An electron around a charged core in a spherical shell with a Neumann wall: local-energy bounds

In effective atomic units, H = −½∇² − 1/r acts in the 3D continuum region 1 < r < 2, with ψ = 0 at r = 1 and ∂ψ/∂r = 0 at r = 2. Bound E, the second level with ℓ = 2, from both sides. Levels are counted within that sector.

Bounds, including intermediate ones, are rounded outwards (lower ones down, upper ones up). Gaps and shortfalls come from the printed numbers.

Since −1/r ≥ −1, and the second level without it is at least 12.04, E ≥ 11.04.

Put r = 1 + x and write the radial function as f(x)/r. On 0 < x < 1,
  Hf = [−(1 + 2x + x²)f″ + (4 − 2x)f]/(2 + 4x + 2x²).
The boundary conditions are f(0) = 0 and f′(1) = ½f(1). Any such f with one simple node and a bounded local energy e = Hf/f is the second eigenfunction of H − e, with eigenvalue 0, so E lies between the extremes of e. The node is put at x = 11/16. For e to stay finite, f needs f″(0) = 0 and f″(11/16) = 0.

The simplest choice is f = 235587x − 1219867x³ + 1292636x⁴ − 353856x⁵ = x(11 − 16x)(21417 + 31152x − 65585x² + 22116x³). Then e = (375525 + 485109x − 271951x² − 111343x³ − 22116x⁴)/(21417 + 73986x + 18136x² − 77902x³ − 21353x⁴ + 22116x⁵), which is least near x = 0.64 and greatest at x = 0, so 9.92 ≤ E ≤ 17.54.

Degree 6 allows:
  f = x(11 − 16x)(726 + 1056x − 601x² − 2175x³ + 1344x⁴) = 7986x − 23507x³ − 14309x⁴ + 49584x⁵ − 21504x⁶,
  f′ = 7986 − 70521x² − 57236x³ + 247920x⁴ − 129024x⁵,
  f″ = −141042x − 171708x² + 991680x³ − 645120x⁴,
  (2 + 4x + 2x²)·Hf = 172986x + 437820x² − 601250x³ − 1176754x⁴ + 525514x⁵ + 459936x⁶ + 43008x⁷,
  e = (7863 + 31338x + 18253x² − 26939x³ − 15297x⁴ − 1344x⁵)/(726 + 2508x + 2237x² − 2321x³ − 3607x⁴ + 513x⁵ + 1344x⁶).
Expand both polynomials in x^j(1 − x)^(6 − j):
j | numerator | denominator | ratio
0 | 7863 | 726 | 10.83
1 | 78516 | 6864 | 11.44
2 | 292888 | 25667 | 11.41
3 | 516713 | 46227 | 11.18
4 | 444729 | 38822 | 11.46
5 | 164125 | 12180 | 13.47
6 | 13874 | 1400 | 9.91
The denominators are positive, so f has no other zero and e is a weighted mean of the ratios. Rows 6 and 5, rounded outwards, prove 9.91 ≤ E ≤ 13.48. Subdivision sharpens that to 9.91 ≤ E ≤ 11.95, with e least at x = 1.

Degree 8 does better:
  f = x(11 − 16x)(726 + 1056x − 711x² − 1857x³ + 590x⁴ + 994x⁵ − 448x⁶) = 7986x − 24717x³ − 9051x⁴ + 36202x⁵ + 1494x⁶ − 20832x⁷ + 7168x⁸,
  f′ = 7986 − 74151x² − 36204x³ + 181010x⁴ + 8964x⁵ − 145824x⁶ + 57344x⁷,
  f″ = −148302x − 108612x² + 724040x³ + 44820x⁴ − 874944x⁵ + 401408x⁶,
  (2 + 4x + 2x²)·Hf = 180246x + 389244x² − 457382x³ − 1371058x⁴ + 224174x⁵ + 1237232x⁶ − 14188x⁷ − 331072x⁸ − 14336x⁹,
  e = (8193 + 29610x + 22279x² − 29915x³ − 33323x⁴ + 7768x⁵ + 10654x⁶ + 448x⁷)/(726 + 2508x + 2127x² − 2223x³ − 3835x⁴ + 317x⁵ + 2130x⁶ + 98x⁷ − 448x⁸).
Expand both polynomials in x^j(1 − x)^(8 − j):
j | numerator | denominator | ratio
0 | 8193 | 726 | 11.285
1 | 95154 | 8316 | 11.442
2 | 458953 | 40011 | 11.471
3 | 1184377 | 103863 | 11.403
4 | 1761147 | 155555 | 11.322
5 | 1516064 | 133723 | 11.337
6 | 720269 | 62742 | 11.480
7 | 168681 | 14980 | 11.260
8 | 15714 | 1400 | 11.224
Rows 8 and 6 prove 11.224 ≤ E ≤ 11.480. Subdivision sharpens that to 11.224 ≤ E ≤ 11.418, with e least at x = 1.

The next level in the sector is Δ ≈ 19.8 higher. Polynomials that share a numerical solution's node, near x = 0.6885, are fitted to flatten e about its energy. Checked exactly, they give:
degree | lower | upper | gap/Δ | seconds
7 | 11.17 | 11.55 | 0.019 | 0.01
9 | 11.3563 | 11.3659 | 4.8e-4 | 0.02
11 | 11.36114 | 11.36130 | 8.1e-6 | 0.03
13 | 11.3612206 | 11.3612227 | 1.1e-7 | 0.05

At E ≈ 11.36 the eigenfunction's series begins x − 3.12x³ − 0.833x⁴ + 3.72x⁵, and f/7986 begins x − 3.10x³ − 1.13x⁴ + 4.53x⁵. The printed f of degree 8 has ⟨r⟩ ≈ 1.510, against 1.510 for the eigenfunction (both uncertified). Its bounds are 0.0098 Δ apart, while its mean energy is only 3.5e-6 Δ below E (from unrounded values). With the node held at 11/16, the fit of degree 13 gives only 11.25 ≤ E ≤ 11.41, a gap of 0.0081 Δ. The comparison bound falls short of the best upper bound by 0.016 Δ (potential's minimum).

Local-energy bounds on the lowest level at four values of ℓ:
ℓ | lower | upper
0 | 0.090 | 0.091
1 | 0.443 | 0.444
2 | 1.142 | 1.143
3 | 2.179 | 2.180
So E lies above the lowest levels of ℓ = 0, 1, 2 and 3.